Closed walks for free fermions on an infinite two-leg ladder

Each site has one fermion mode, and the number of particles is free. H is the sum of h over all shifts of the site numbers by multiples of 2. Enclose the ground-state energy per cell, e₀, for
  (a) h = (−3c₁†c₂ − 2c₁†c₃ − 2c₂†c₄ + h.c.)
  (b) h = (c₁†c₂ − c₁†c₃ − c₂†c₄ + h.c.)
  (c) h = (−2c₁†c₂ − c₁†c₃ − c₂†c₄ + h.c.) + c₁†c₁ + c₂†c₂
  (d) h = (−c₁†c₂ − c₁†c₃ − c₂†c₄ + h.c.) − c₁†c₁ − c₂†c₂

Bounds, including intermediate ones, are rounded outwards (lower ones down, upper ones up). Percentages come from the rounded numbers as printed.

(a) Let T be the one-particle matrix, with traces per cell. Filling its negative levels gives e₀ = (tr T − S)/2, with S = tr |T|. S is bounded through the traces of powers of T, which are sums over closed walks. Here tr T = 0. Applied to each site's unit vector, T, T² and T³ give the nonzero amplitudes (with × marking repeats)
  site 1 (and 2, in another order): {−3, −2 ×2}, {4 ×2, 12 ×2, 17}, {−99, −78 ×2, −36 ×2, −8 ×2}
Their squared norms add up to tr T² = 2·17 = 34, tr T⁴ = 2·609 = 1218 and tr T⁶ = 2·24689 = 49378. By Hölder's inequality, √((tr T²)³/tr T⁴) ≤ S ≤ √(n tr T²) for n sites. That is √(34³/1218) ≤ S ≤ √(2·34), or 5.6806 ≤ S ≤ 8.2463.

By the rows' sums of absolute values, every level has a size x between 0 and 7. Sum over the levels a polynomial that is nonnegative there, and whose only odd power is x:
  (2x − 5)²(7 − x)(x + 12) = −4x⁴ + 411x² − 1805x + 2100, so S ≤ (−4·1218 + 411·34 + 2100·2)/1805 ≤ 7.3696
  (x² − 8x + 11)²(x² + 16x + 75) = x⁶ − 95x⁴ + 3755x² − 11264x + 9075, so S ≤ (49378 − 95·1218 + 3755·34 + 9075·2)/11264 = 621/88 ≤ 7.0569
Finally, e₀ = −S/2.

Hence −3.5285 ≤ e₀ ≤ −2.8403, a gap of 24% of the upper bound's depth below the spectrum's mean (at 0). A grid of wavevectors gives −3.304 (uncertified).

(b) Here tr T = 0. Applied to each site's unit vector, T, T² and T³ give the nonzero amplitudes
  site 1 (and 2): {−1 ×2, 1}, {−2 ×2, 1 ×2, 3}, {−6 ×2, −1 ×2, 3 ×2, 7}
So tr T² = 2·3 = 6, tr T⁴ = 2·19 = 38 and tr T⁶ = 2·141 = 282. By Hölder's inequality, √(6³/38) ≤ S ≤ √(2·6), or 2.3841 ≤ S ≤ 3.4642.

Now x ≤ 3:
  (x − 1)²(3 − x)(x + 5) = −x⁴ + 18x² − 32x + 15, so S ≤ (−38 + 18·6 + 15·2)/32 = 25/8 = 3.125
  (x² − 4x + 3)²(x² + 8x + 19) = x⁶ − 23x⁴ + 235x² − 384x + 171, so S ≤ (282 − 23·38 + 235·6 + 171·2)/384 = 145/48 ≤ 3.0209
  x(x − 2)²(3 − x)(7x² + 49x + 100) = −7x⁶ + 131x⁴ − 1012x² + 1200x, so S ≥ (7·282 − 131·38 + 1012·6)/1200 = 767/300 ≥ 2.5566
Finally, e₀ = −S/2.

Hence −1.5105 ≤ e₀ ≤ −1.2783, a gap of 18% of the upper bound's depth below the spectrum's mean (at 0). A grid of wavevectors gives −1.436.

(c) Here tr T = 2. Applied to each site's unit vector, T, T² and T³ give the nonzero amplitudes
  site 1 (and 2): {−2, −1 ×2, 1}, {−4, −2 ×2, 1 ×2, 4 ×2, 7}, {−26, −18 ×2, −6 ×2, −1 ×2, 3 ×2, 12 ×2, 19}
So tr T² = 2·7 = 14, tr T⁴ = 2·107 = 214 and tr T⁶ = 2·2065 = 4130. By Hölder's inequality, √(14³/214) ≤ S ≤ √(2·14), or 3.5808 ≤ S ≤ 5.2916.

Now x ≤ 5:
  (x − 2)²(5 − x)(x + 9) = −x⁴ + 57x² − 196x + 180, so S ≤ (−214 + 57·14 + 180·2)/196 = 236/49 ≤ 4.8164
  (x² − 6x + 7)²(x² + 12x + 43) = x⁶ − 51x⁴ + 1191x² − 3024x + 2107, so S ≤ (4130 − 51·214 + 1191·14 + 2107·2)/3024 = 1763/378 ≤ 4.6641
  x(x − 3)²(5 − x)(11x² + 121x + 384) = −11x⁶ + 518x⁴ − 9531x² + 17280x, so S ≥ (11·4130 − 518·214 + 9531·14)/17280 ≥ 3.9358
Finally, e₀ = (2 − S)/2.

Hence −1.3321 ≤ e₀ ≤ −0.9679, a gap of 19% of the upper bound's depth below the spectrum's mean (at 1). A grid of wavevectors gives −1.218.

(d) Here tr T = −2. Applied to each site's unit vector, T, T² and T³ give the nonzero amplitudes
  site 1 (and 2): {−1 ×4}, {1 ×2, 2 ×5, 4}, {−10 ×2, −9 ×2, −6 ×2, −3 ×4, −1 ×2}
So tr T² = 2·4 = 8, tr T⁴ = 2·38 = 76 and tr T⁶ = 2·472 = 944. By Hölder's inequality, √(8³/76) ≤ S ≤ √(2·8), or 2.5955 ≤ S ≤ 4.

Now x ≤ 4:
  (2x − 3)²(4 − x)(x + 7) = −4x⁴ + 139x² − 363x + 252, so S ≤ (−4·76 + 139·8 + 252·2)/363 = 1312/363 ≤ 3.6144
  (x² − 5x + 5)²(x² + 10x + 30) = x⁶ − 35x⁴ + 575x² − 1250x + 750, so S ≤ (944 − 35·76 + 575·8 + 750·2)/1250 = 3.5072
  x(2x − 5)²(4 − x)(36x² + 324x + 845) = −144x⁶ + 4504x⁴ − 56325x² + 84500x, so S ≥ (144·944 − 4504·76 + 56325·8)/84500 ≥ 2.8903
Finally, e₀ = (−2 − S)/2.

Hence −2.7536 ≤ e₀ ≤ −2.4451, a gap of 21% of the upper bound's depth below the spectrum's mean (at −1). A grid of wavevectors gives −2.637.